Quantum free energy of scalar vibrations on the hyperkagome lattice at T = 1/10

The infinite hyperkagome lattice has sites A to F in each cell (r₁,r₂,r₃). The bonds are A–B(1,0,0), A–C, A–D, A–F(0,0,−1), B–C, B–E, B–F(−1,0,−1), C–D, C–E, D–E(0,−1,0), D–F, E–F(0,1,0) and their translates, where a bare letter means cell 0. Each site has one displacement u, with mass 2 on A and 1 on B, C, D, E, F. Bonds have energy ½κ(u − u′)², with κ = 1 on every bond. With ħ and Boltzmann's constant 1, bound W, the excess of the quantum over the classical free energy per mode.

Bounds are rounded outwards (lower ones down, upper ones up), and the gaps between them come from the printed numbers.

W is the mean of g = T ln(sinh y/y), y = 5√x, over the eigenvalues x = ω² of D, the matrix of force constants with each row divided by the mass of its site. As a sum of T ln(1 + x/ν²) over Matsubara frequencies ν, g(x) has derivatives of alternating sign. The largest absolute row sum of D is 8, so x ≤ 8.

Site A has four springs to mass 1, so Dᵢᵢ = 2 and (D²)ᵢᵢ = 2² + 4×1/2 = 6.
Each of the four sites B, C, D and F has one spring to mass 2 and three springs to mass 1, so Dᵢᵢ = 4 and (D²)ᵢᵢ = 4² + 1/2 + 3×1 = 39/2.
Site E has four springs to mass 1, so Dᵢᵢ = 4 and (D²)ᵢᵢ = 4² + 4×1 = 20.

For k = 0, 1, …, the moments mₖ = ⟨xᵏ⟩ begin 1, 11/3, 52/3, 269/3, 484, 2677, 90251/6, 170917/2. The means of (8 − x)xᵏ begin 13/3, 12, 49, 700/3, 1195, 38245/6.

A Gauss, Radau or Lobatto rule replaces the spectrum by a few weighted nodes with the same moments up to order K, fixing none, one or both ends of x's range as nodes. The others are the roots of a polynomial that is orthogonal under the weight which vanishes at those ends. The rule integrates a Hermite interpolant of g, whose remainder has one sign, so rules with a node at 0 give lower bounds and the others upper bounds.
K = 1: Lobatto gives (13/24) g(0) + (11/24) g(8), so W ≥ 0.494.
   Gauss gives g(11/3), so W ≤ 0.663.
K = 2: Radau gives (35/156) g(0) + (121/156) g(52/11), so W ≥ 0.604.
   Radau gives (169/204) g(36/13) + (35/204) g(8) ≈ 0.4564 + 0.1853, so W ≤ 0.642.
K = 3: Lobatto gives (205/1176) g(0) + 0.75033 g(49/12) + (85/1128) g(8) ≈ 0 + 0.53255 + 0.08138, so W ≥ 0.613.
   Gauss, from the roots of 7x² − 47x + 51, gives 0.4225 g((47 − √781)/14) + 0.5775 g((47 + √781)/14) ≈ 0.143 + 0.487, so W ≤ 0.630.
K = 4: Radau, from the roots of 255x² − 1984x + 3143, gives (865/9429) g(0) + 0.41434 g(2.214) + 0.49392 g(5.566) ≈ 0 + 0.1964 + 0.4265, so W ≥ 0.6229.
   Radau, from the roots of 615x² − 3808x + 3591, gives 0.370264 g(1.16053) + 0.60665 g(5.0313) + 0.02309 g(8) ≈ 0.11143 + 0.49168 + 0.02494, so W ≤ 0.6281.
K = 5: Lobatto, from the roots of 3591x² − 26160x + 36995, gives 0.07552 g(0) + 0.382319 g(1.92046) + 0.53303 g(5.3644) + 0.009127 g(8) ≈ 0 + 0.16440 + 0.44978 + 0.00986, so W ≥ 0.6240.
   Gauss, from the roots of 865x³ − 8460x² + 22277x − 12604, gives 0.2490 g(0.7767) + 0.33780 g(3.2748) + 0.41317 g(5.7289) ≈ 0.05553 + 0.20783 + 0.36327, so W ≤ 0.6267.
K = 6: Radau, from the roots of 25208x³ − 274269x² + 864920x − 709045, gives 0.044215 g(0) + 0.27992 g(1.2746) + 0.30600 g(3.8033) + 0.369864 g(5.80235) ≈ 0 + 0.09016 + 0.20748 + 0.32779, so W ≥ 0.6254.
   Radau, from the roots of 134104x³ − 1244715x² + 3039640x − 1563595, gives 0.223865 g(0.6998) + 0.322605 g(2.9674) + 0.450863 g(5.6145) + 0.00266743 g(8) ≈ 0.04608 + 0.18603 + 0.39145 + 0.00288, so W ≤ 0.6265.

Gaps are relative to the last row's midpoint, W ≈ 0.626, and some odd K are skipped.
K | W ≥ | W ≤ | gap/W
6 | 0.6254 | 0.6265 | 0.18%
7 | 0.62564 | 0.62621 | 0.091%
8 | 0.62594 | 0.62617 | 0.037%
10 | 0.626054 | 0.626110 | 0.0089%
12 | 0.626073 | 0.626092 | 0.0030%
14 | 0.6260807 | 0.6260854 | 0.00075%
16 | 0.6260825 | 0.6260840 | 0.00024%
These rules and 16 exact moments took 0.3 s. The Wigner–Kirkwood series begins 55/36 − 325/54 + 168125/3402 − 378125/756 ≈ −455.2, with growing terms. At K = 8, knowing only x ≤ 16 gives W ≤ 0.62619, and having no ceiling W ≤ 0.62621, which multiply the gap by 1.1 and 1.2.

The derivatives of √x and ln x alternate too, so the K = 16 rules put the zero-point energy per mode at 0.90800 ≤ ⟨ω⟩/2 ≤ 0.90830. For the classical free energy T⟨ln(ω/T)⟩ they give only the upper bound 0.2822, since the lower rule has a node at ω = 0.